Temple and Schur bounds for Ni₂CuCr as an open chain of 4

Sites 1, 3 are Ni²⁺ (s = 1); site 2 is Cu²⁺ (s = 1/2); site 4 is Cr³⁺ (s = 3/2). H = Σ J Sᵢ·Sⱼ over 3 bonds (model values, cm⁻¹):
J = 50 on 1–2
J = 36 on 2–3
J = −4 on 3–4
Bound E(S), the lowest energy of total spin S, and find the ground state's spin.

Bounds are rounded outwards (lower ones down, upper ones up), and the squared elements w and the terms of Schur's sum are rounded up. Errors and differences come from the printed numbers.

With S(…) summing spins, H is H₀ = 36 S(1,3)·S₂ plus V = 14 S₁·S₂ − 4 S₃·S₄. If S(1,3) and S(1,2,3) have spins a and b, H₀ has Kambe's levels ε = −18 a(a+1) + 18 b(b+1) − 13.5. Piece by piece,
  14 S₁·S₂ ≥ −14×(1/2)×(1 + 1) = −14
  −4 S₃·S₄ ≥ −4×1×(3/2) = −6
So V ≥ −14 − 6 = −20.

By Weyl, a sector's nth level is at least its nth ε − 20; ρ is this bound for n = 2. Its first Kambe state has ⟨H⟩ = η ≥ E, where each bond of V adds J × projection factors × the dot product of the groups it joins. V's squared elements w to other states follow from 6j symbols, and only nonzero ones are listed. Temple gives E ≥ η − Σw/(ρ − η) if η < ρ. The Schur complement gives E ≥ L if L < ρ and Σ w/(ε − 20 − L) ≤ η − L.

S = 3, 3 multiplets: (a, b) = (2, 3/2) at ε = −54, (1, 3/2) at 18, (2, 5/2) at 36.
  η = −54 + 14×(1/2)×(−3/2) − 4×(3/5)×(9/4) = −69.9, and ρ = −2.
  To (1, 3/2) at 18: w = (5×14 + 3×4)²×1/80 = 84.05
  To (2, 5/2) at 36: w = 4²×6/25 = 3.84
  Temple: E ≥ −69.9 − 87.89/67.9 ≥ −71.195.
  Schur: L = −71.16 works, as 84.05/69.16 + 3.84/87.16 ≤ 1.2153 + 0.0441 = 1.2594 ≤ 1.26.

S = 2, 5 multiplets: (a, b) = (2, 3/2) at ε = −54, (1, 1/2) at −36, (0, 1/2) at 0, (1, 3/2) at 18, …
  η = −54 + 14×(1/2)×(−3/2) − 4×(3/5)×(−3/4) = −62.7, and ρ = −56.
  To (1, 1/2) at −36: w = 4²×5/4 = 20
  To (1, 3/2) at 18: w = (5×14 − 4)²×1/80 = 54.45
  To (2, 5/2) at 36: w = 4²×21/100 = 3.36
  Temple: E ≥ −62.7 − 77.81/6.7 ≥ −74.314, worse than Weyl's −74.
  Schur: L = −65.666 works, as 20/9.666 + 54.45/63.666 + 3.36/81.666 ≤ 2.0692 + 0.8553 + 0.0412 = 2.9657 ≤ 2.966.

S = 1, 5 multiplets: (a, b) = (2, 3/2) at ε = −54, (1, 1/2) at −36, (0, 1/2) at 0, (1, 3/2) at 18, …
  η = −54 + 14×(1/2)×(−3/2) − 4×(3/5)×(−11/4) = −57.9, and ρ = −56.
  To (1, 1/2) at −36: w = 4²×25/36 < 11.112
  To (1, 3/2) at 18: w = (15×14 − 11×4)²×1/720 < 38.273
  To (2, 5/2) at 36: w = 4²×9/100 = 1.44
  Temple: E ≥ −57.9 − 50.825/1.9 ≥ −84.650, worse than Weyl's −74.
  Schur: L = −60.857 works, as 11.112/4.857 + 38.273/58.857 + 1.44/76.857 ≤ 2.28784 + 0.65028 + 0.01874 = 2.95686 ≤ 2.957.

S = 0, 2 multiplets: (a, b) = (2, 3/2) at ε = −54, (1, 3/2) at 18.
  η = −54 + 14×(1/2)×(−3/2) − 4×(3/5)×(−15/4) = −55.5, and ρ = −2.
  To (1, 3/2) at 18: w = (14 − 4)²×5/16 = 31.25
  Temple: E ≥ −55.5 − 31.25/53.5 ≥ −56.085.
  Schur: L = −56.078 works, as 31.25/54.078 ≤ 0.5779 ≤ 0.578.

Diagonalization certifies −70.8606 ≤ E(3) ≤ −70.8605. Errors from that upper end, relative to η − E ≈ −69.9 + 70.8605 = 0.9605, with Schur and Ritz keeping the lowest Kambe states exactly:
  Weyl: ≥ −74 (327%)
  Temple: ≥ −71.195 (35%)
  1 state: ≥ −71.16 (31%), ≤ −69.9 (100%)
  2 states: ≥ −70.8669 (0.67%), ≤ −70.840 (2.1%)
Second-order perturbation theory, −69.9 − 84.05/72 − 3.84/90 ≈ −71.110, is too low by 26% of η − E.

For other spins Weyl gives E(4) ≥ 16 from (2, 5/2). So S = 3 is lowest, by between −65.666 + 70.8605 = 5.1945 and −62.7 + 70.8606 = 8.1606 cm⁻¹.